Two-dimensional H in a harmonic well and in an electric field of 0.3, odd in x: a short moment bootstrap, with its complete proof

An electron moves in the xz plane at distance r from a nucleus of charge 1 fixed at the origin. A harmonic trap centred on the origin has frequency 0.4 along z and 0 across. An electric field of 0.3 is parallel to z. E is the lowest level that is odd in x. In atomic units
  H = −∇²/2 + V, with V = −1/r + 3z/10 + 2z²/25.
A large variational calculation gives a computed E, which guides the searches but is not used in the proofs. The task is to bound E from both sides without a basis set, by a proof that can be checked by hand.

The configurations are |z| ≤ r. The lowest state is unique and has no nodes beyond those that its symmetry forces, so it is χ times a function of r and z, where χ = x. As ∇²χ = 0, ∇²(χf) = χΔf, where Δf = ∇²f + 2∇χ·∇f/χ. Then
  |∇r|² = 1, |∇z|² = 1, ∇r·∇z = z/r, Δr = 3/r, Δz = 0.

Let ψ be the lowest state, ⟨X⟩ the mean of X with weight |ψ|², and g = ∇ ln(ψ/χ). For any function f, ⟨f(H − E)⟩ = 0, which after integrating by parts reads
  ⟨f|g|²/2 + f(V − E) − Δf/4⟩ = 0.
For any vector field Y, integrating by parts gives
  ⟨Y·g + div Y/2⟩ = 0,
where div includes the weight |χ|², so that div(h∇v) = ∇h·∇v + hΔv. Here Y and ∇f must stay bounded near the charges, have no jumps, and grow at most like a power, so that no boundary term is left. The bootstrap keeps a few of these identities, forgets that they come from a wave function, and allows any probability distribution of the configuration and of g that satisfies them. The bound is the lowest energy of any allowed distribution. An identity that this distribution already satisfies can't improve it alone. One that it violates may not either, if other distributions tie with it. To prove a bound, add the identities with multipliers, so that f and Y become sums, and κ multiplies the virial theorem, ⟨|g|²/2 − V′/2⟩ = 0, where V′ is the derivative of V with respect to a dilation, which multiplies each term by its degree in length. Completing the square in g gives
  ⟨f(V − E) − κV′/2 − Δf/4 + div Y/2 − |Y|²/(2(f + κ))⟩ ≤ 0, provided that f ≥ 0 and f + κ ≥ 0.
So if the function in these brackets is nowhere negative with E₀ in place of E, then (E − E₀)⟨f⟩ ≥ 0, and E ≥ E₀. “Proved” means that this was verified rigorously for all configurations by Bernstein subdivision. Proved bounds are rounded outwards. Limits are for ε → 0⁺, and a vanishing probability can still add to a mean that is large there. The distributions are rounded, so they meet even the kept identities only to within about 3% of their terms.

Each round scans a list of 18 simple identities for single additions, taking each f with its matching Y. It also looks for groups, by adding all the identities up to some degree and, if they gain, dropping the least useful in turn. It sets aside additions that gain too little, are numerically doubtful, or would bring more than 6 new identities or 11 in all. Of the rest it keeps the one with the largest estimate of ln(old gap/new gap)/(n + 1), even if another has a better bound. Here n is the number of identities added, and the gap is to the computed E. Any other additions shown are picked afterwards, and only if their bounds are worse and don't nearly tie. The tests on the distributions also come afterwards, and play no part in the choice.

Start with (1) and (2):
  (1) f = 1: ⟨|g|²⟩/2 − ⟨1/r⟩ + 3⟨z⟩/10 + 2⟨z²⟩/25 − E = 0.
  (2) Y = ∇r: ⟨∇r·g⟩ + 3⟨1/r⟩/2 = 0.
With f = 1 and Y = 0.67∇r, E ≥ −0.506 is proved.
The allowed distribution with the lowest energy is about this one (computed), which no wave function has:
  probability 0.83 at r = 1.88, z = −1.88 (along −z), with g = −0.67∇r
  probability 0.17 at r = 1/ε + 2, z = −2 (far away, at 90° to +z), with g = −0.67∇r

Round 1. Some of the candidate identities, tested on this distribution with E = −0.506:
  (3) Y = ∇z: ⟨∇z·g⟩ = 0.
    Here the left side is 0.556.
  (4) Y = z∇z: ⟨z∇z·g⟩ + 1/2 = 0.
    Here the left side is −1.05 + 0.50 ≈ −0.55.
  (5) Y = z∇r: ⟨z∇r·g⟩ + 2⟨z/r⟩ = 0.
    Here the left side is 1.27 − 1.66 ≈ −0.39.
  (6) f = r: ⟨r|g|²⟩/2 − 3⟨1/r⟩/4 − 1 + 3⟨rz⟩/10 + 2⟨rz²⟩/25 − E⟨r⟩ = 0.
    Here the left side tends to +∞.
  (7) Y = r∇r: ⟨r∇r·g⟩ + 2 = 0.
    Here the left side tends to −∞.
  (8) The virial theorem, from ⟨[H, G]⟩ = 0 for the generator G of dilations: ⟨|g|²⟩/2 − ⟨1/r⟩/2 − 3⟨z⟩/20 − 2⟨z²⟩/25 = 0.
    Here the left side is 0.224 − 0.221 + 0.285 − 0.289 ≈ −0.001.
Adding identities to those kept so far would give (computed):
  (3), (4) and (5): E ≥ −0.392
  (6) and (7): no gain (meaning under about 1% of what is left to gain)
  (8): no gain
Keep (3), (4) and (5). Leaving one of them out would give, for example (computed):
  (3) and (4) alone: E ≥ −0.420
  (3) and (5) alone: E ≥ −0.461
With f = 1 and Y = (0.69 + 0.06z)∇r + (0.48 + 0.17z)∇z, E ≥ −0.395 is proved.

Round 2. Some of the candidate identities:
  (9) f = z²: ⟨z²|g|²⟩/2 − 1/2 − ⟨z²/r⟩ + 3⟨z³⟩/10 + 2⟨z⁴⟩/25 − E⟨z²⟩ = 0.
  (10) Y = z²∇r: ⟨z²∇r·g⟩ + 5⟨z²/r⟩/2 = 0.
  (11) f = r²: ⟨r²|g|²⟩/2 − 2 − ⟨r⟩ + 3⟨r²z⟩/10 + 2⟨r²z²⟩/25 − E⟨r²⟩ = 0.
  (12) Y = r²∇r: ⟨r²∇r·g⟩ + 5⟨r⟩/2 = 0.
Adding identities to those kept so far would give (computed):
  (9) and (10): E ≥ −0.354
  (6) and (7): E ≥ −0.386
  (8): no gain
  (11) and (12): E ≥ −0.386
Keep (9) and (10). Leaving one of them out would give, for example (computed):
  (9) alone: no gain
With none left out, the optimum is near f = 1 + 0.0341z² and Y = (0.667 + 0.15z + 0.0663z²)∇r + (0.511 + 0.221z)∇z.
The search goes on, and adds identities in one more round. A short proof is then sought for each round in turn, from the last back, and this is the latest round that gives one. The best bound proved along the way, by Bernstein subdivision, is E ≥ −0.323, with f = 1 + 0.053z² and Y = (0.6811 + 0.193z + 0.094z²)∇r + (0.56 + 0.2z − 0.031z²)∇z.

No short proof is found for E₀ = −0.36, so settle for E₀ = −0.37. Try larger and larger scales for the multipliers, rounding them to whole numbers one at a time and optimizing the rest again. The shortest proof found has f = 60 + 2z² and Y = (40 + 9z + 4z²)∇r + (30 + 13z)∇z. Then
  Δf = 4
  div Y = 120/r + 13 + 36z/r + 20z²/r
  |Y|² = (40 + 9z + 4z²)² + (30 + 13z)² + 2z(30 + 13z)(40 + 9z + 4z²)/r
  U = f(V − E₀) − Δf/4 + div Y/2 = 27.7 + 18z/r + 8z²/r + 18z + 5.54z² + 0.6z³ + 0.16z⁴
No term of f is negative, so it remains to show that 2fU ≥ |Y|². Multiply by D = 25r, which is positive:
  2DU = 1385r + 900z + 900rz + 400z² + 277rz² + 30rz³ + 8rz⁴
  D|Y|² = 62500r + 60000z + 37500rz + 39500z² + 14250rz² + 11850z³ + 1800rz³ + 2600z⁴ + 400rz⁴
  N = D(2fU − |Y|²) = 20600r − 6000z + 16500rz − 15500z² + 5140rz² − 10050z³ + 1800rz³ − 1800z⁴ + 634rz⁴ + 60rz⁵ + 16rz⁶
First put r = v + w and z = v, with v ≥ 0 and w ≥ 0. Then
  N = 14600v + 20600w + 1000v² + 16500vw − 4910v³ + 5140v²w + 1800v³w + 634v⁵ + 634v⁴w + 60v⁶ + 60v⁵w + 16v⁷ + 16v⁶w
Rounding each coefficient down gives N ≥ 2Q, where
  Q = 7000v + 10000w + 500v² + 8000vw − 2500v³ + 2550v²w + 900v³w + 315v⁵ + 315v⁴w + 30v⁶ + 30v⁵w + 8v⁷ + 8v⁶w
    = 250v(5 − v²)² + 750v + 10000w + 500v² + 8000vw + 2550v²w + 900v³w + 65v⁵ + 315v⁴w + 30v⁶ + 30v⁵w + 8v⁷ + 8v⁶w
For the remaining configurations put r = v + w and z = −v, with v ≥ 0 and w ≥ 0. Then
  N = 26600v + 20600w − 32000v² − 16500vw + 15190v³ + 5140v²w − 3600v⁴ − 1800v³w + 634v⁵ + 634v⁴w − 60v⁶ − 60v⁵w + 16v⁷ + 16v⁶w
Rounding each coefficient down gives N ≥ 2Q, where
  Q = 13300v + 10300w − 16000v² − 8250vw + 7550v³ + 2570v²w − 1800v⁴ − 900v³w + 317v⁵ + 317v⁴w − 30v⁶ − 30v⁵w + 8v⁷ + 8v⁶w
    = (2 − v)²(2200v + 2100w + 90v³ + 225v²w + 8v⁵ + 8v⁴w) + 40v(10 − 9v + 2v²)² + 60w(4 − v²)² + 500v + 940w + 150vw + 150v³ + 50v²w + 35v⁵ + 2v⁶ + 2v⁵w
In the final forms, every term is a product of squares and of factors that are nonnegative in the allowed ranges, so N ≥ 0 everywhere, and E ≥ −0.37.

For an upper bound, try ψ = χP exp(−S), with S = αr and P a polynomial. With the parameters optimized (computed), a constant polynomial gives −0.0720. Add up to three more terms, one at a time, for as long as each closes at least 5% of the gap to the computed E and leaves the working short.
For the first of them, eight candidates are tried. The best, and a few of those that do clearly worse, would give:
  rz: −0.1871
  r²: −0.0813
  z: −0.2511
Keep z.
The other seven are tried for the next term, and are listed in the same way:
  rz: −0.2713
  z²: −0.2591
  r: −0.2731
Keep r.
The other six are tried for the next term. The best, r²z, would give −0.2739, which gains too little, so it is not kept.

Take S = 8r/9 and P = 2 − 2z + r. By the variational principle E ≤ ⟨WP² + |∇P|²/2⟩/⟨P²⟩, where ⟨X⟩ is now the mean of X with weight |χ|² exp(−2S). Here
  W = V + ΔS/2 − |∇S|²/2 = 1/(3r) − 32/81 + 3z/10 + 2z²/25
  P² = 4 + 4r − 8z + r² − 4rz + 4z²
  |∇P|²/2 = 5/2 − 2z/r
Averaged over directions with weight |χ|², z → 0, z² → r²/4, z³ → 0 and z⁴ → r⁴/8. The radial integral has the weight r³, with r from 0 to ∞. Every integrand is then a polynomial times an exponential, and ∫rⁿ exp(−kr) = n!/kⁿ⁺¹.
With the exact means, ⟨P²⟩ = 821/32 and ⟨WP² + |∇P|²/2⟩ ≈ −6.9559, which proves E ≤ −0.2711.

Together, −0.37 ≤ E ≤ −0.2711, a window of 0.0989.